The Neumann gap of a polyomino of 22 squares

· A · · · · B ·
· C D E · F G H
· · I J K L · ·
· M N O · · · ·
· P Q · · · · ·
R S T U · · · ·
· V · · · · · ·

With ∂ψ/∂n = 0 on the boundary of these 22 unit squares, the continuum −∇² has λ₁ = 0. Bound λ₂. Where does the comparison with a graph lose?

Bounds are rounded outwards (lower ones down, upper ones up). Widths come from the printed bounds.

Let m be the mean of ψ on a square. Over adjacent pairs, Σ(m − m′)² ≤ ∫|∇ψ|², and the variance within the squares is at most ∫|∇ψ|²/π². Adding the variances between and within them gives 1/λ₂ ≤ 1/a + 1/π², where a is the gap of the squares' graph Laplacian.

Dropping EJ, NO, PQ and ST leaves a tree. Join every pair of squares by its path. By Cauchy–Schwarz, 22/a is at most the largest total length of the paths through one link.

link | smaller side | sizes | each side's summed distances to it | total length
IN | MNPQRSTUV | 9, 13 | 20, 37 | 9×13 + 13×20 + 9×37 = 710
IJ | BFGHJKLO | 8, 14 | 21, 37 | 8×14 + 14×21 + 8×37 = 702
JK | BFGHKL | 6, 16 | 14, 52 | 6×16 + 16×14 + 6×52 = 632
KL | BFGHL | 5, 17 | 9, 68 | 5×17 + 17×9 + 5×68 = 578
MN | MPRSV | 5, 17 | 9, 56 | 5×17 + 17×9 + 5×56 = 518
FL | BFGH | 4, 18 | 5, 85 | 4×18 + 18×5 + 4×85 = 502
MP | PRSV | 4, 18 | 5, 73 | 4×18 + 18×5 + 4×73 = 454
FG | BGH | 3, 19 | 2, 103 | 3×19 + 19×2 + 3×103 = 404
DI | ACDE | 4, 18 | 4, 58 | 4×18 + 18×4 + 4×58 = 376
PS | RSV | 3, 19 | 2, 91 | 3×19 + 19×2 + 3×91 = 368
NQ | QTU | 3, 19 | 3, 64 | 3×19 + 19×3 + 3×64 = 306
QT | TU | 2, 20 | 1, 83 | 2×20 + 20×1 + 2×83 = 226
CD | AC | 2, 20 | 1, 77 | 2×20 + 20×1 + 2×77 = 214
BG | B | 1, 21 | 0, 123 | 21 + 123 = 144
GH | H | 1, 21 | 0, 123 | 21 + 123 = 144
RS | R | 1, 21 | 0, 111 | 21 + 111 = 132
SV | V | 1, 21 | 0, 111 | 21 + 111 = 132
TU | U | 1, 21 | 0, 103 | 21 + 103 = 124
AC | A | 1, 21 | 0, 97 | 21 + 97 = 118
DE | E | 1, 21 | 0, 79 | 21 + 79 = 100
JO | O | 1, 21 | 0, 71 | 21 + 71 = 92

So a ≥ 11/355 and λ₂ ≥ 0.0308. The full Laplacian has the diagonal (1, 1, 2, 3, 2, 2, 3, 1, 3, 4, 2, 2, 2, 4, 2, 3, 3, 1, 4, 3, 1, 1). With 0.062 taken off it, the pivots are 0.938, 0.938, 0.872, 1.79, 1.38, 1.94, 1.36, 0.200, 2.15, 2.30, 1.50, −0.162, 1.94, 2.94, 1.53, 2.31, 1.88, 0.938, 2.29, 1.69, 0.346, 0.00042. Only L's is negative, so a > 0.062 and λ₂ ≥ 0.0616. From above, try a bilinear ψ with these corner values:

  ·  −2  −2   ·   ·   ·  23  23   ·
  ·  −2  −2   0   0  18  21  23  24
  ·  −2  −2  −1   3  13  18  23  24
  ·  −8  −6  −3   2  11  14   ·   ·
  ·  −9  −9  −6  −2   ·   ·   ·   ·
−14 −12 −11 −12 −13   ·   ·   ·   ·
−13 −13 −13 −12 −13   ·   ·   ·   ·
  · −14 −14   ·   ·   ·   ·   ·   ·

Summed from A to V, ∫|∇ψ|² = (0 + 16 + 0 + 16 + 46 + 196 + 96 + 6 + 82 + 136 + 556 + 154 + 34 + 108 + 196 + 40 + 118 + 10 + 16 + 10 + 6 + 6)/6 = 308, ∫ψ² = (144 + 18232 + 144 + 64 + 28 + 11122 + 16302 + 19884 + 364 + 70 + 2170 + 7132 + 2320 + 1350 + 280 + 3802 + 3304 + 6088 + 5410 + 5188 + 5628 + 6564)/36 = 19265/6 and ∫ψ = −3/4. Without its mean, ψ gives λ₂ ≤ 0.0960. On triangles of diameter h, Crouzeix–Raviart elements with Liu's correction, and conforming linear ones, give these lower and upper bounds:

h | edges | lower | upper | width/upper | time
1 | 151 | 0.0715 | 0.0959 | 25% | 10 ms
1/2 | 566 | 0.0772 | 0.0868 | 11% | 20 ms
1/4 | 2188 | 0.0797 | 0.0836 | 4.7% | 50 ms
1/8 | 8600 | 0.0808 | 0.0824 | 1.9% | 0.4 s (also bounding λ₃ to λ₆)

Test each step on an accurate normalized trial state, of energy 0.08155 (uncertified). Its Σ(m − m′)² is 0.0631, which is 77% of that energy. Its means carry 99.4% of the norm, and their Rayleigh quotient on the graph is 0.0635, against a ≈ 0.0620. The largest jumps in m are 0.12 at JK, 0.12 at KL, 0.073 at FL and 0.067 at FG.